A particle in a convex octagon

The vertices are A(2, 0), B(7, 0), C(8, 2), D(7, 7), E(6, 8), F(2, 5), G(0, 3) and H(0, 1). Bound the lowest eigenvalue λ of the continuum −∇² with hard walls.

Bounds are rounded outwards (lower ones down, upper ones up), and mean energies are rounded up. Gaps and errors come from the printed bounds.

Each side has a linear function d that vanishes on it, and a point's distance from it is d/|∇d|.

side | function | length | value at (4, 3) | length/distance
AB | d₁ = y | 5 | 3 | 5/3
BC | d₂ = y + 14 − 2x | √5 | 9 | 5/9
CD | d₃ = 42 − 5x − y | √26 | 19 | 26/19
DE | d₄ = 14 − x − y | √2 | 7 | 2/7
EF | d₅ = 3x + 14 − 4y | 5 | 14 | 25/14
FG | d₆ = x + 3 − y | 2√2 | 4 | 1
GH | d₇ = x | 2 | 4 | 1/2
HA | d₈ = x + 2y − 2 | √5 | 8 | 5/8

The area is S = 44, the perimeter P = 25.814, and the last column adds up to Q = 7.7871. As 23d₁ + 3d₃ + 5d₅ = 196, the inradius is R ≤ 196/(23 + 3√26 + 25) ≤ 3.097. With j = 2.4048255… the first zero of J₀, the classical inequalities for convex regions give:

name | inequality | bound
Hersch | λ ≥ (π/2R)² | 0.2572
Makai | λ ≥ (πP/4S)² | 0.2123
Faber–Krahn | λ ≥ πj²/S | 0.4129
Pólya–Szegő | λ ≤ j²Q/2S | 0.5118
Pólya | λ ≤ (πP/2S)² | 0.8493

Next, |∇ψ|² = (1/5)(∂xψ − 2∂yψ)² + (1/5)(2∂xψ + ∂yψ)². The longest chords in these directions are (35/11)×(1, −2) (between B and (42/11, 70/11)) and (41/11)×(2, 1) (between H and (82/11, 52/11)). On a chord t×v, the squared derivative along v costs at least π²/t², so λ ≥ π²(121/6125 + 121/8405) ≥ 0.3370.

Barta's bound is the infimum of −∇²φ/φ for a positive φ. With φ = d₁^0.8 d₂^0.5 d₃^0.6 d₄^0.4 d₅^0.9 d₆^0.1 d₇^0.5 d₈^0.2 that ratio is

0.16/d₁² + 1.25/d₂² + 6.24/d₃² + 0.48/d₄² + 2.25/d₅² + 0.18/d₆² + 0.25/d₇² + 0.8/d₈² − 0.8/(d₁d₂) + 0.96/(d₁d₃) + 0.64/(d₁d₄) + 5.76/(d₁d₅) + 0.16/(d₁d₆) − 0.64/(d₁d₈) − 5.4/(d₂d₃) − 0.4/(d₂d₄) + 9/(d₂d₅) + 0.3/(d₂d₆) + 1/(d₂d₇) − 2.88/(d₃d₄) + 11.88/(d₃d₅) + 0.48/(d₃d₆) + 3/(d₃d₇) + 1.68/(d₃d₈) − 0.72/(d₄d₅) + 0.4/(d₄d₇) + 0.48/(d₄d₈) − 1.26/(d₅d₆) − 2.7/(d₅d₇) + 1.8/(d₅d₈) − 0.1/(d₆d₇) + 0.04/(d₆d₈) − 0.2/(d₇d₈).

Exact Bernstein coefficients on 23 triangles show it to be at least 0.342. At (4.8, 3), where d = (3, 7.4, 15, 6.2, 16.4, 4.8, 4.8, 8.8), it is 0.3428. This bound is below Faber–Krahn's.

Crouzeix–Raviart elements prove λ₂ ≥ 1.00, so Temple's bound is mean − variance/(1.00 − mean). The trial states are d₁d₂d₃d₄d₅d₆d₇d₈ times a polynomial. The mean energy and variance below belong to the polynomial that is best for Temple, and Rayleigh's upper bound has its own.

degree | terms | mean | variance | Temple | Rayleigh | gap/Rayleigh | time
0 | 1 | 0.5150 | 0.18734 | 0.1287 | 0.5150 | 75% | 7 ms
1 | 3 | 0.5350 | 0.1751 | 0.1584 | 0.5134 | 69% | 8 ms
2 | 6 | 0.52206 | 0.16325 | 0.1804 | 0.4823 | 63% | 10 ms
4 | 15 | 0.5308 | 0.1282 | 0.2575 | 0.4710 | 45% | 20 ms
6 | 28 | 0.5325 | 0.1102 | 0.2967 | 0.4669 | 36% | 30 ms
8 | 45 | 0.5335 | 0.0971 | 0.3253 | 0.4652 | 30% | 50 ms

Lehmann–Goerisch with 1176 quintic finite-element functions gives 0.4632660 ≤ λ ≤ 0.4632663. Measured from the latter, Temple's error at degree 8 is about 71 times Rayleigh's. At F, with 171.9°, ψ grows as r^1.05, but these polynomials as r².